Delsarte–Yudin bounds for 46 pure states on ℂP² with the Riesz repulsion 1/r^(3/2)

N = 46 pure states of a system with 3 levels act as classical particles. Unit vectors x and y have the distance r = √(1 − |⟨x,y⟩|²). The energy E sums 1/r^(3/2) over all 1035 pairs, and E₀ is its minimum.

Bounds are rounded outwards (lower ones down, upper ones up). Gaps come from the printed bounds, and shares of the gap are rounded so that they add up.

With t = |⟨x,y⟩|², a pair has f(t) = 1/(1 − t)^(3/4). The zonal polynomials of ℂP² are P₁ = (3t − 1)/2, P₂ = (10t² − 8t + 1)/3, P₃ = (35t³ − 45t² + 15t − 1)/4, P₄ = (126t⁴ − 224t³ + 126t² − 24t + 1)/5, P₅ = (462t⁵ − 1050t⁴ + 840t³ − 280t² + 35t − 1)/6, … By the addition theorem, each structure factor S_k = 1 + (1/23) Σ_pairs P_k(t) is a sum of squares. For h = Σ c_k P_k,
E = 1058 c₀ − 23 h(1) + Σ_pairs (f − h) + 23 Σ_(k≥1) c_k S_k,
so E₀ ≥ 1058 c₀ − 23 h(1) if h ≤ f and c₁, c₂, … ≥ 0.

Where should h touch f? The uniform moments are ⟨t^j⟩ = 1/3, 1/6, 1/10, 1/15, 1/21, … If S₁ to S_m vanished, a particle's 45 partners would have Σ t^j = 46⟨t^j⟩ − 1 = 43/3, 20/3, 18/5, 31/15, 25/21, … up to j = m. Rule m, the Gauss or Radau quadrature for these sums, puts w partners at each root t of a polynomial. As f's derivatives are nonnegative, its Hermite interpolant there is an h ≤ f. Each has c_k ≥ 0, and proves E₀ ≥ 23 Σ w f. The last column is the rule's own 1 + Σ w P_(m+1)(t), which no real configuration can make negative. All entries are calculated from the unrounded t and w.
m | polynomial | t (w) | f(t) | lower bound | S_(m+1)
1 | 135t − 43 | 0.319 (45) | 1.333 | 1379 | −7.0
2 | t(43t − 20) | 0 (14.18), 0.465 (30.82) | 1.000, 1.599 | 1459.4 | −4.4
3 | 185t² − 130t + 14 | 0.133 (25.88), 0.570 (19.12) | 1.113, 1.883 | 1490.40 | −1.0
4 | t(70t² − 55t + 8) | 0 (4.79), 0.193 (23.76), 0.593 (16.45) | 1.000, 1.174, 1.962 | 1494.30 | 1.7
At m = 5, 175t³ − 45t² − 45t + 7 has a root outside (0, 1). Rule 4 has S₆ = 3.2, S₇ = −1.3, S₈ = 1.4, S₉ = 1.2, S₁₀ = 1.3.

For an explicit h of degree 4, round the nodes to 0, 0.2, 0.2, 0.6, 0.6 (doubled where h is tangent). Calculated unrounded and shown to 5 decimals, f's divided differences are
order 0: 1, 1.18218, 1.18218, 1.98818, 1.98818
order 1: 0.91089, 1.10829, 2.015, 3.72783
order 2: 0.98703, 2.26677, 4.28208
order 3: 2.1329, 5.03827
order 4: 4.84228
h = 1 + 0.91089t + 0.98703t(t − 0.2) + 2.1329t(t − 0.2)² + 4.84228t(t − 0.2)²(t − 0.6)
= 1 + 0.68258t + 1.48971t² − 2.70938t³ + 4.84228t⁴
= 1.52769 + 1.64156 P₁ + 1.2696 P₂ + 0.67419 P₃ + 0.19215 P₄.
Here f − h = t(t − 0.2)²(t − 0.6)² f⁽⁵⁾(ξ)/120 ≥ 0, h(1) = 5.30519 and E₀ ≥ 1494.2.

Rule 4 violates S₇ ≥ 0. Linear programs go further, with h ≤ f proved in interval arithmetic.
degree | k > 4 held at S_k ≈ 0 | nearest shells t (w) with w ≥ 0.01, uncertified | lower bound | next S_k ≤ −0.002 (k ≤ 18) | seconds
7 | 7 | 0.04 (8.55), 0.218 (20.49), 0.597 (15.95) | 1494.62 | S₈ = −0.055 | 0.05
8 | 7, 8 | 0.048 (8.24), 0.22 (20.11), 0.597 (15.93) | 1494.63 | – | 0.06

The best of 1000 numerical descents has, numerically, 6 kinds of site (18 + 9 + 6 + 6 + 6 + 1), with t from 0 to 0.669. Its verified energy gives 1494.63 ≤ E₀ ≤ 1495.80. Random positions average 1656.0, so the correlation energy (the amount that the upper bound saves) is 160.2. Relative to the correlation energy, the gap is 73% at degree 1, 23% at 2, 3.4% at 3, 0.94% at 4, 0.74% at 7 and 0.73% at 8.

Of the remaining gap of 1.17, Σ (f − h) supplies 55.4% (all shares are uncertified, and from unrounded values). Here the trial's pairs are assigned to the relaxed optimum's nearest shell in t:
r | partners, relaxed | partners, trial | share of gap
0.635 | 15.9 | 17.61 | 50.6%
0.883 | 20.1 | 15.39 | 4.3%
0.976 | 8.24 | 11.35 | 0.5%
1.000 | 0.72 | 0.65 | under 0.1%
The S_k supply 44.6%. Forbidding P_k at degree 8 adds the last column to the relative gap. A 0 means zero within the solvers' tolerance.
k | c_k | relaxed S_k | trial S_k | share of gap | loss
1 | 1.64 | 0 | 2.0×10⁻⁷ | under 0.1% | 241%
2 | 1.26 | 0 | 0.00040 | 1.0% | 61%
3 | 0.664 | 0 | 0.0044 | 5.8% | 21%
4 | 0.191 | 0 | 0.010 | 4.0% | 2.0%
5 | 0 | 1.9 | 2.3 | 0% | 0
6 | 0 | 2.3 | 1.4 | 0% | 0
7 | 0.0213 | 0 | 0.53 | 22.4% | 0.21%
8 | 0.0101 | 0 | 0.57 | 11.4% | 0.0078%

No slack term can exceed the gap, so a ground state has every r ≥ 0.34 (by interval bounds on the last f − h; the trial's least is 0.575) and S₁ ≤ 1.17/(23c₁) ≤ 0.032.